Freezing one spin at a time: a lower bound for a 10-site piece of the triangular lattice in the Hubbard model

The sites, with one orbital each, lie on a triangular grid:

 1   2   3
   4   5   6   7
 8   9  10

The 17 nearest-neighbour bonds are 1–2–3, 4–5–6–7, 8–9–10, 1–4, 2–4, 2–5, 3–5, 3–6, 4–8, 4–9, 5–9, 5–10 and 6–10. The Hamiltonian is H = −t Σ hᵢⱼ + U Σ nᵢ↑nᵢ↓, where hᵢⱼ = Σσ (c†ᵢσ cⱼσ + h.c.) hops along a bond. Here t = 1 and U = 3, so energies are in units of t.

We bound E₀, the lowest energy of this finite lattice model with 10 electrons, from below using only 10×10 matrices.

Bounds are rounded outwards (lower ones down, upper ones up), unless marked “about”. Gaps and percentages come from the printed numbers.

The one-electron levels are −3.945, −1.883, −1.414, −0.370, 0, 0.820, 1.253, 1.414, 2 and 2.124, so 10 free electrons close a shell below a gap of 0.820. Minimizing the one-body part and the interaction separately gives about −15.22. From above, the best determinant found, which breaks spin symmetry with |n↑ − n↓| up to 0.65, gives −7.726 and a Lanczos vector of spin 0 over 63,504 determinants gives E₀ ≤ −8.856, a correlation energy of 1.130.

Every multiplet has a state with five electrons of each spin. Write H = H↑ + H↓, where H↑ has the up spins' one-body terms and half of the interaction. The down electrons don't move in H↑ (a Falicov–Kimball model), so its minimum is found by freezing them on five sites, raising those by 1.5, and filling the lowest five levels. H↓ has the same minimum. There are 252 patterns, in 138 symmetry classes, and all were bounded in interval arithmetic in <0.01 s. These are the lowest eight and the highest two. A bond is cut if just one of its ends holds a frozen electron.

frozen on | equivalent patterns | bonds cut | moving electrons there | energy ≥
{2, 4, 5, 6, 9} | 1 | 11 | 1.30 | −5.1639
{2, 4, 5, 6, 8} | 2 | 11 | 1.33 | −5.0313
{1, 2, 5, 6, 9} | 2 | 12 | 1.31 | −5.0217
{3, 4, 5, 6, 9} | 2 | 10 | 1.40 | −4.9530
{2, 3, 4, 6, 9} | 2 | 12 | 1.37 | −4.9250
{2, 4, 5, 7, 9} | 1 | 10 | 1.41 | −4.8925
{1, 2, 4, 5, 9} | 2 | 7 | 1.54 | −4.8920
{2, 3, 4, 5, 9} | 2 | 8 | 1.53 | −4.8745
{1, 3, 6, 7, 8} | 2 | 8 | 1.90 | −3.9758
{1, 3, 7, 8, 10} | 1 | 11 | not unique | −3.8025

With {2, 4, 5, 6, 9} frozen, the filled levels are −2.913, −1.208, −0.851, −0.192 and 0, and the next is 1.404. Before rounding, the filled levels add up to the table's first energy, so E₀ ≥ 2×(−5.1639) = −10.3278. That closes 77% of the distance from −15.22 to the upper bound and leaves 130% of the correlation energy.

Nothing yet makes the frozen and the moving electrons share one density, as the two spins do at Sᶻ = 0 in any multiplet. Adding Σ wᵢ(nᵢ↑ − nᵢ↓) to H↑ and subtracting it from H↓ leaves H unchanged, and keeps the halves mirror images. A moving electron now pays wᵢ and a frozen one −wᵢ. The table gives mean densities per spin and site for the pattern above, each rounded on its own, and tuned values of w, with w₁ = 0.

equivalent sites | frozen | moving | trial state | w
1, 8 | 0 | 0.71 | 0.54 | 0
2, 9 | 1 | 0.26 | 0.46 | −0.2
3, 10 | 0 | 0.70 | 0.54 | −0.04
4 | 1 | 0.27 | 0.44 | −0.23
5 | 1 | 0.25 | 0.43 | −0.28
6 | 1 | 0.26 | 0.51 | 0.01
7 | 0 | 0.87 | 0.55 | 0.16

lowest patterns now | bonds cut | filled levels' sum ≥ | Σw over the pattern | energy ≥
{3, 4, 5, 7, 10} | 12 | −5.0840 | −0.43 | −4.6540
{1, 5, 6, 7, 8} | 11 | −4.7596 | −0.11 | −4.6496
{1, 3, 7, 8, 9} | 10 | −4.7277 | −0.08 | −4.6477
{2, 3, 4, 7, 10} | 12 | −4.9976 | −0.35 | −4.6476
{3, 4, 6, 7, 10} | 10 | −4.7868 | −0.14 | −4.6468
{1, 2, 5, 6, 8} | 12 | −5.1164 | −0.47 | −4.6464

So E₀ ≥ 2×(−4.6540) = −9.3080, and the gap shrinks by 69%, to 40% of the correlation energy. For other U and electron numbers N the same steps give:

U | N | a lowest pattern at w = 0 | bonds cut | E₀ ≥ | with tuned w | E₀ ≤ (determinant)
−4 | 10 | {1, 3, 7, 8, 10} | 11 | −29.127 | −28.479 | −26.779
0.5 | 10 | {2, 4, 5, 6, 9} | 11 | −14.254 | −13.985 | −13.925
2 | 10 | {2, 4, 5, 6, 9} | 11 | −11.727 | −10.864 | −10.075
4 | 10 | {2, 4, 5, 6, 9} | 11 | −9.127 | −8.082 | −5.928
8 | 10 | {2, 4, 5, 6, 9} | 11 | −5.819 | −5.170 | −3.167
16 | 10 | {1, 2, 5, 6, 9} | 12 | −3.141 | −2.870 | −1.614
3 | 4 | {1, 7} | 3 | −11.262 | −10.725 | −10.290
3 | 6 | {1, 7, 8} | 5 | −13.258 | −12.400 | −11.611
3 | 8 | {1, 3, 5, 8} | 11 | −12.205 | −11.969 | −10.813
3 | 12 | {2, 3, 4, 5, 6, 9} | 8 | −5.524 | −4.263 | −2.680
3 | 14 | {1, 2, 3, 4, 5, 6, 9} | 6 | 1.758 | 2.325 | 3.444
3 | 16 | {1, 2, 3, 4, 5, 6, 9, 10} | 3 | 10.023 | 10.474 | 11.081